Density-matrix bounds for MgH₂⁻ as its Mg–H bonds stretch, (5e, 6o)

The model geometry is C2v, with these bond lengths in Å: each Mg–H 1.81. Angle: H1–Mg–H2 119°. From there Mg–H1 and Mg–H2 are set to r = 1.5, 1.81, 2.2, 2.6, 3.1, 3.6 and 4.5 Å, the pieces moving rigidly. At each point H is the Coulomb Hamiltonian of 5 electrons in the 6 natural orbitals of a ²A₁ CASSCF/cc-pVDZ solution, with 5 inner orbitals (3 a₁, 1 b₁, 1 b₂) kept full. This finite model is defined by its integrals in double precision, and its lower bounds say nothing about the continuum.

Orbitals at 1.81 Å (C2v labels; main atomic weights):
1 (a₁): σ(Mg–H); H 1s 61%, Mg 3s 37%
2 (b₂): σ(Mg–H); H 1s 86%, Mg 3p 13%
3 (a₁): on Mg; Mg 3p 48%, Mg 3s 36%
4 (a₁): σ*(Mg–H); Mg 3p 41%, H 1s 27%
5 (b₂): on Mg; Mg 3p 76%, H 1s 13%, non-valence 11%
6 (b₁): Mg 3pπ

E(r) is H's lowest doublet eigenvalue, in millihartree (mEh) from −200.713 hartree. The correlation energy will mean its depth below Φ, the high-spin determinant of these orbitals with most weight in that state. How do the lower bounds hold up along this path, and what do they prove about its shape?

Energy bounds are rounded outwards (lower ones down, upper ones up). The gaps and percentages that follow come from the printed numbers.

⟨H⟩ is linear in the one- and two-electron density matrices (the moments), so its minimum under conditions that every state obeys is a lower bound, here certified in interval arithmetic. The minimizing moments are called the optimum. With annihilators a, occupations n = a†a and their total N, ⟨B†B⟩ ≥ 0 for any linear combination B of monomials aa (D), a†a† (Q) or a†a (G). For aaa (T1) or a†aa (T2), the three-electron terms cancel in ⟨B†B + BB†⟩ ≥ 0. With S_z = S = 1/2, the sum rules are ⟨X(N↑ − 3)⟩ = ⟨X(N↓ − 2)⟩ = ⟨XS₊⟩ = 0 for X = 1 or a†a.

Full CI gives the trial state Ψ (²A₁), which is numerically exact, so the gaps below are the lower bounds' own slack.
r | natural occupations | weight of Φ | correlation energy | E ≤
1.5 Å | 1.98 1.97 1.00 0.02 0.02 0.00 | 0.97 | 30.8 | 3.871
1.81 Å | 1.97 1.97 1.00 0.03 0.02 0.01 | 0.97 | 31.8 | −32.152
2.2 Å | 1.96 1.95 1.00 0.05 0.03 0.01 | 0.95 | 39.6 | −16.149
2.6 Å | 1.93 1.92 1.00 0.07 0.06 0.02 | 0.91 | 52.3 | 16.344
3.1 Å | 1.90 1.86 1.01 0.10 0.10 0.04 | 0.85 | 73.7 | 52.367
3.6 Å | 1.90 1.80 1.01 0.15 0.09 0.05 | 0.80 | 87.1 | 75.859
4.5 Å | 1.90 1.73 1.02 0.20 0.08 0.06 | 0.76 | 95.6 | 98.615

Lower bounds, with each gap as a share of the correlation energy:
r | DQ | DQG | DQG+T1 | DQG+T1+T2
1.5 Å | −6.63 (34%) | 3.110 (2.5%) | 3.765 (0.34%) | 3.867 (0.013%)
1.81 Å | −47.01 (47%) | −33.425 (4.0%) | −32.386 (0.74%) | −32.157 (0.016%)
2.2 Å | −32.23 (41%) | −17.548 (3.5%) | −16.498 (0.88%) | −16.157 (0.020%)
2.6 Å | −4.1 (39%) | 14.476 (3.6%) | 15.779 (1.1%) | 16.332 (0.023%)
3.1 Å | 12.8 (54%) | 48.99 (4.6%) | 51.138 (1.7%) | 52.345 (0.030%)
3.6 Å | 15.1 (70%) | 70.66 (6.0%) | 73.917 (2.2%) | 75.825 (0.039%)
4.5 Å | 23.4 (79%) | 92.45 (6.4%) | 96.40 (2.3%) | 98.573 (0.044%)
mean seconds | 0.1 | 0.2 | 0.3 | 1.6

Next is the DQG optimum, uncertified. An eigenvalue is the least value of a condition's mean square over B with coefficients of norm 1 (– if above −10⁻⁵). At 4.5 Å another doublet is so close that the optimum may resemble a mixture of states.
r | DQG gap | largest difference from Ψ's occupations | T1 eigenvalue | T2 eigenvalue | gap closed by T1
1.5 Å | 0.761 | 0.0019 | −0.0018 | −0.0028 | 86%
1.81 Å | 1.273 | 0.0055 | −0.0044 | −0.0086 | 82%
2.2 Å | 1.399 | 0.0071 | −0.0048 | −0.010 | 75%
2.6 Å | 1.868 | 0.011 | −0.0068 | −0.014 | 70%
3.1 Å | 3.377 | 0.020 | −0.012 | −0.023 | 64%
3.6 Å | 5.199 | 0.038 | −0.019 | −0.038 | 63%
4.5 Å | 6.165 | 0.059 | −0.024 | −0.046 | 64%

At 1.81 Å, Ψ has the leading weights |221000⟩ 0.968, |111110⟩ 0.011, |201200⟩ 0.0051 (digits are occupations of that point's natural orbitals, in order). The DQG optimum violates T1, for example on orbitals 1, 2 [σ(Mg–H)], 4 [σ*(Mg–H)], 5 [on Mg] and 6 [Mg 3pπ]. Take B₁ = a₆↓a₅↑a₄↓, B₂ = a₆↓a₅↓a₄↑ and B₃ = a₆↓a₂↓a₁↑ (braces are anticommutators).
rounded mean of | Ψ | DQG
{B₁†, B₁} = n₄↓n₅↑n₆↓ + (1−n₄↓)(1−n₅↑)(1−n₆↓) = 1 − n₄↓ − n₅↑ − n₆↓ + n₄↓n₅↑ + n₄↓n₆↓ + n₅↑n₆↓ | 0.9755 | 0.9796
{B₂†, B₂} = n₄↑n₅↓n₆↓ + (1−n₄↑)(1−n₅↓)(1−n₆↓) | 0.9753 | 0.9771
{B₃†, B₃} = n₁↑n₂↓n₆↓ + (1−n₁↑)(1−n₂↓)(1−n₆↓) | 0.0083 | 0.0033
{B₁†, B₂} = [n₆↓ + (1−n₆↓)]a†₄↓a†₅↑a₅↓a₄↑ = a†₄↓a†₅↑a₅↓a₄↑ | −0.0058 | −0.0049
{B₁†, B₃} = [n₆↓ + (1−n₆↓)]a†₄↓a†₅↑a₂↓a₁↑ = a†₄↓a†₅↑a₂↓a₁↑ | 0.0520 | 0.0529
{B₂†, B₃} = [n₆↓ + (1−n₆↓)]a†₄↑a†₅↓a₂↓a₁↑ = a†₄↑a†₅↓a₂↓a₁↑ | −0.0511 | −0.0494
For B = B₁ − B₂ − 14B₃, the last column gives ⟨B†B + BB†⟩ = 0.9796 + 0.9771 + 196×0.0033 + 2×0.0049 − 28×0.0529 − 28×0.0494 = −0.2511, against 0.7024 in Ψ. Alone, this 3×3 block gives E ≥ −33.388, closing 2.9% of the gap.

That optimum also violates T2, for example on orbitals 1, 2 [σ(Mg–H)]. For B = a†₁↓a₂↑a₁↑, {B†, B} = n₁↑(1−n₁↓)n₂↑ + (1−n₁↑)n₁↓(1−n₂↑) = n₁↓ − n₁↑n₁↓ + n₁↑n₂↑ − n₁↓n₂↑ has the mean 0.0029 in Ψ, but −0.0013 in that optimum. Alone, this inequality gives E ≥ −33.414, closing 0.9% of the gap.

At 4.5 Å, where the DQG gap is largest in mEh, Ψ has the leading weights |221000⟩ 0.761, |211100⟩ 0.103, |201200⟩ 0.032. The DQG optimum violates T1, for example on orbitals 1 [Mg 3s], 5 [Mg 3p] and 6 [Mg 3pπ]. For B = a₆↑a₅↑a₁↓, {B†, B} = n₁↓n₅↑n₆↑ + (1−n₁↓)(1−n₅↑)(1−n₆↑) = 1 − n₁↓ − n₅↑ − n₆↑ + n₁↓n₅↑ + n₁↓n₆↑ + n₅↑n₆↑ has the mean 0.005 in Ψ, but −0.013 in that optimum. Alone, this inequality gives E ≥ 92.59, closing 2.3% of the gap.

That optimum also violates T2, for example on orbitals 1 [Mg 3s] and 3 [nonbonding]. For B = a†₁↑a₃↓a₁↓, {B†, B} = (1−n₁↑)n₁↓n₃↓ + n₁↑(1−n₁↓)(1−n₃↓) = n₁↑ − n₁↑n₁↓ − n₁↑n₃↓ + n₁↓n₃↓ has the mean 0.004 in Ψ, but −0.009 in that optimum. Alone, this inequality gives E ≥ 92.48, closing 0.5% of the gap.

One point's lower bound and another's upper bound enclose E(4.5 Å) − E(1.81 Å), which the trial energies put at 130.767.
conditions | at least | at most | width over that
DQG | 92.45 − (−32.152) = 124.602 | 98.615 − (−33.425) = 132.04 | 5.7%
DQG+T1 | 96.40 − (−32.152) = 128.552 | 98.615 − (−32.386) = 131.001 | 1.9%
DQG+T1+T2 | 98.573 − (−32.152) = 130.725 | 98.615 − (−32.157) = 130.772 | 0.036%
DQG proves that 1.81 Å is the lowest of these points in this orbital space, whereas DQ cannot rule out 2.2 Å.